O(2) quantum rotors on the four-dimensional hypercubic lattice

Each site of the infinite four-dimensional hypercubic lattice has a unit vector n with 2 components, whose squared angular momentum L² has levels l². A site has 8 neighbours.
H = ½ Σ L_i² − Σ_⟨ij⟩ n_i·n_j.
Bound the ground-state energy per site, e.

Bounds are rounded outwards (lower ones down, upper ones up). Gaps come from the printed bounds.

Write the coupling as −4n·γn, where the matrix γ has 1/8 on bonds. Then −1 ≤ γ ≤ 1, and dropping L² gives e ≥ −4. Next give each bond the share |γ_ij| of its ends' kinetic energy. Its ground state is rotation invariant, and there it is |γ_ij| times the pendulum L² − 8 cos θ, with cos θ = n_i·n_j, which is tridiagonal on the zonal harmonics C_l, since cos θ C_l = ½(C_(l+1) + C_|l−1|). Its off-diagonal entries are negative, so putting any positive numbers in place of the C_l bounds it by the least ratio of a row's value to its C_l. Successive ratios C_l/C_(l−1) = 0.758, 0.447, 0.28, 0.187, 0.148, 1, 1, … give at least −6.069. The shares add up to ½ per site, so e ≥ −3.035.

Completing a square gives L_i² ≥ div F_i − F_i² for any tangent field F_i. For a matrix B = b(γ), let F_i be the part of (Bn)_i tangent to the sphere, and s = n_i·(Bn)_i. Then L_i² ≥ B_ii − s + s² − (Bn)_i², and s² − s ≥ −1/4. What is left of H is a quadratic form in unit vectors, which its extreme eigenvalue bounds, so
e ≥ ½ tr b − 1/8 − ½ max(b² + 8γ),
with the trace taken per site and the maximum over −1 ≤ γ ≤ 1. Closed walks give tr γ² = 8/8² = 1/8, tr γ⁴ = 168/8⁴ and tr γ⁶ = 5120/8⁶, while tr γ = tr γ³ = tr γ⁵ = 0.
b = 2.15 − 1.86γ has tr b = 2.15 and b² + 8γ = 4.6225 + 0.002γ + 3.4596γ² ≤ 8.085, so e ≥ −3.093.
b = 2.81 − 1.63γ − 1.13γ² has tr b = 2.66875 and b² + 8γ = 7.8961 − 1.1606γ − 3.6937γ² + 3.6838γ³ + 1.2769γ⁴ ≤ 8.003, so e ≥ −2.793.
b = 2.83 − 1.41γ − 0.8γ² − 0.56γ³ has tr b = 2.73 and b² + 8γ = 8.0089 + 0.0194γ − 2.5399γ² − 0.9136γ³ + 2.2192γ⁴ + 0.896γ⁵ + 0.3136γ⁶ ≤ 8.009, so e ≥ −2.765.
The spherical model's b = √(8 − 8γ) has tr b ≥ 2.7773 by Gauss quadrature, so e ≥ −2.737, which is the spin-wave energy less 1/8, but for rounding and the error of that quadrature.

From above, independent rotors with |ψ|² = exp(κ cos θ) have ⟨cos θ⟩ = m(κ) = I₁(κ)/I₀(κ) and energy (1/8)κm − 4m². At κ = 5.7, m = 0.90743 and e ≤ −2.647.

The table collects the lower bounds, by the degree of b. Gaps to −2.647 are relative to the best trial state's zero-point energy, −2.647 + 4 = 1.353.
method | e ≥ | gap | seconds
single bonds | −3.035 | 29% | –
degree 1 | −3.093 | 33% | 0.004
degree 2 | −2.793 | 11% | 0.01
degree 3 | −2.765 | 8.7% | 0.008
degree 5 | −2.741 | 6.9% | 0.02
degree 8 | −2.737 | 6.7% | 0.07
square root | −2.737 | 6.7% | 0.07
So −2.737 ≤ e ≤ −2.647. Second-order perturbation theory gives −(4 × 1)/2 ≈ −2.000, above a trial state. Spin waves give −4 + 1/2 × 2.778 ≈ −2.61, above a trial state.
The structure factor S(k) averages to n² = 1 over the zone. For k ≠ 0, reflection positivity caps each component's susceptibility at 1/ε, with ε = 8(1 − γ(k)), and its double commutator with H is 1/2. So S(k) ≤ ½√(2/ε), whose average is at most ½√2 × 0.379. The rest, at least 0.73, must sit at k = 0, which proves long-range order.

With N components, the coupling scaled as N(N − 1), and the better lower bound's gap relative to the size of the upper bound:
N | factor | e ≥ (bonds) | e ≥ (square root) | e ≤ | state | gap
3 | 3 | −8.796 | −7.690 | −7.483 | product | 2.8%
5 | 10 | −28.62 | −24.44 | −23.88 | product | 2.3%
9 | 36 | −101.48 | −85.35 | −83.67 | product | 2.0%
16 | 120 | −335.60 | −279.95 | −274.92 | product | 1.8%
32 | 496 | −1380.00 | −1145.40 | −1126.07 | product | 1.7%